Classical Heisenberg spins on the rectangular lattice, with J₁, J₂, J₃ and J₄

The infinite rectangular lattice consists of the integer points (x, y), with metric R² = x² + 2y². Each site has a classical unit vector S in three dimensions, and H = Σ J Sᵢ·Sⱼ, counting each pair once, with couplings labelled by symmetry class.

class | R² | example | pairs per site
1 | 1 | (0,0) to (1,0) | 1
2 | 2 | (0,0) to (0,1) | 1
3 | 3 | (0,0) to (1,1) | 2
4 | 4 | (0,0) to (2,0) | 1

Bound the ground-state energy per site, E₀, for (J₁, J₂, J₃, J₄) = (6, 1, 6, 5), (8, −1, 2, 2), (12, 10, 5, 3) and (−10, 4, −5, 4).

Decimal bounds are rounded outwards (lower ones down, upper ones up). The field that saturates the spins is rounded up, and gaps come from the printed bounds.

The Luttinger–Tisza method relaxes |S| = 1 on every site to ⟨|S|²⟩ = 1 on average. The energy is then a quadratic form in Fourier modes, so E₀ ≥ min λ(k), where λ is Λ = ½ Σ J e^(ik·r), summed over the separations r. Here k·r = ux + vy.
Λ = J₁ cos u + J₂ cos v + 2J₃ cos u cos v + J₄ cos 2u

Symmetric points of the zone give:
k₁ = (0°, 0°): J₁ + J₂ + 2J₃ + J₄
k₂ = (180°, 0°): J₂ + J₄ − J₁ − 2J₃
k₃ = (0°, 180°): J₁ − J₂ − 2J₃ + J₄
k₄ = (180°, 180°): 2J₃ + J₄ − J₁ − J₂

For (6, 1, 6, 5), in terms of each class's mean C = ⟨Sᵢ·Sⱼ⟩, the energy per site is E = 6C₁ + C₂ + 12C₃ + 5C₄ ≥ −24. A squared sum of the spins a, b, c, … of a cluster is never negative, and averaging it over the cluster's symmetry images constrains these means. Brackets give the classes of its pairs. Elaborate squares can do better than simple ones, but are listed only where they match the best bound from λ.
On the 4-site cluster a (−1,0), b (0,0), c (1,0), d (0,1) [ab, bc in class 1; bd in 2; ad, cd in 3; ac in 4], ⟨|a + b + c + d|²⟩ = 4 + 4C₁ + 2C₂ + 4C₃ + 2C₄, so L₁ = 2 + 2C₁ + C₂ + 2C₃ + C₄ ≥ 0.
On the triangle a (0,0), b (2,0), c (1,1) [ac, bc in 3; ab in 4], ⟨|a + b + 2c|²⟩ = 6 + 8C₃ + 2C₄, so L₂ = 3 + 4C₃ + C₄ ≥ 0.
On the sites of L₂, L₃ = ⟨|a + b + c|²⟩ = 3 + 4C₃ + 2C₄ ≥ 0. So E + 25/2 = 3L₁ + L₂ + (1/2)L₃ + 2(1 − C₂) ≥ 0.
In floating point, λ = 24, −12, −2, 10 at the symmetric points. A numerical search suggests the line k = (q, 0). Along it, with t = cos q, λ = 10t² + 18t − 4, which is least at t = −9/10, where it is −121/10. The least found is −121/10, at k = (154.2°, 0°). A grid of N steps along each reciprocal period misses at most B(2π/N)²/8, where B sums bounds on Λ's second derivatives in those phases. With B = 51, the grids N = 8, 64, 8192 (refined only where needed, in interval arithmetic) have the least λ = −12, −12.0967, −121/10, and so prove E₀ ≥ −16.0, −12.159, −12.1001.
Coplanar spins at azimuth k·r on the site at r, with k = (154.2°, 0°), all at polar angle 90° (as whenever none is given), have C = (−0.9003, 1, −0.9003, 0.6211) and E ≤ −12.0999. So −12.1001 ≤ E₀ ≤ −12.0999. Relative to the size of the upper bound, the gaps were 98% (bonds), 3.3% (squares) and 0.0017% (Luttinger–Tisza, all from the grid and rounding). The lower bound used only ⟨|S|²⟩ = 1, so it holds for every mode. The uniform mode has eigenvalue 24, so at magnetization M, E ≥ −12.1001 + 36.1001M², and a field h ≥ 72.21, which adds −hM, saturates the spins.

For (8, −1, 2, 2), E = 8C₁ − C₂ + 4C₃ + 2C₄ ≥ −15. Better, E + 11 = 2L₁ + 4(1 + C₁) + 3(1 − C₂) ≥ 0.
Here λ = 13, −11, 7, −1 at the symmetric points. The least found is −11, at k₂.
Collinear spins with k = (180°, 0°) have C = (−1, 1, −1, 1) and E = −11. So E₀ = −11. The gaps were 36% (bonds) and 0 (squares).

For (12, 10, 5, 3), E = 12C₁ + 10C₂ + 10C₃ + 3C₄ ≥ −35.
On (0,0), (1,0), (2,0) [ab, bc in 1; ac in 4], L₄ = ⟨|3a + b + 3c|²⟩ = 19 + 12C₁ + 18C₄ ≥ 0.
On the rectangle a (0,0), b (1,0), c (0,1), d (1,1) [ab, cd in 1; ac, bd in 2; ad, bc in 3], ⟨|a + b + c + d|²⟩ = 4 + 4C₁ + 4C₂ + 4C₃, so L₅ = 1 + C₁ + C₂ + C₃ ≥ 0. So E + 79/6 = (1/6)L₄ + 10L₅ ≥ 0.
Here λ = 35, −9, −5, −9 at the symmetric points. A numerical search suggests the line k = (q, 180°). Along it, with t = cos q, λ = 6t² + 2t − 13, which is least at t = −1/6, where it is −79/6. The least found is −79/6, at k = (99.6°, 180°).
Coplanar spins with k = (99.6°, 180°) have C = (−0.16677, −1, 0.16677, −0.94438) and E ≤ −13.1666. So −79/6 ≤ E₀ ≤ −13.1666. The gaps were 166% (bonds) and 0.00051% (squares, at the level of rounding).

For (−10, 4, −5, 4), E = −10C₁ + 4C₂ − 10C₃ + 4C₄ ≥ −28.
On the sites of L₁, ⟨|b + d − a − c|²⟩ = 4 − 4C₁ + 2C₂ − 4C₃ + 2C₄, so L₆ = 2 − 2C₁ + C₂ − 2C₃ + C₄ ≥ 0. So E + 12 = 4L₆ + 2(1 − C₁) + 2(1 − C₃) ≥ 0.
Here λ = −12, 28, 0, 0 at the symmetric points. The least found is −12, at k₁.
Collinear spins with k = (0°, 0°) have C = (1, 1, 1, 1) and E = −12. So E₀ = −12. The gaps were 133% (bonds) and 0 (squares).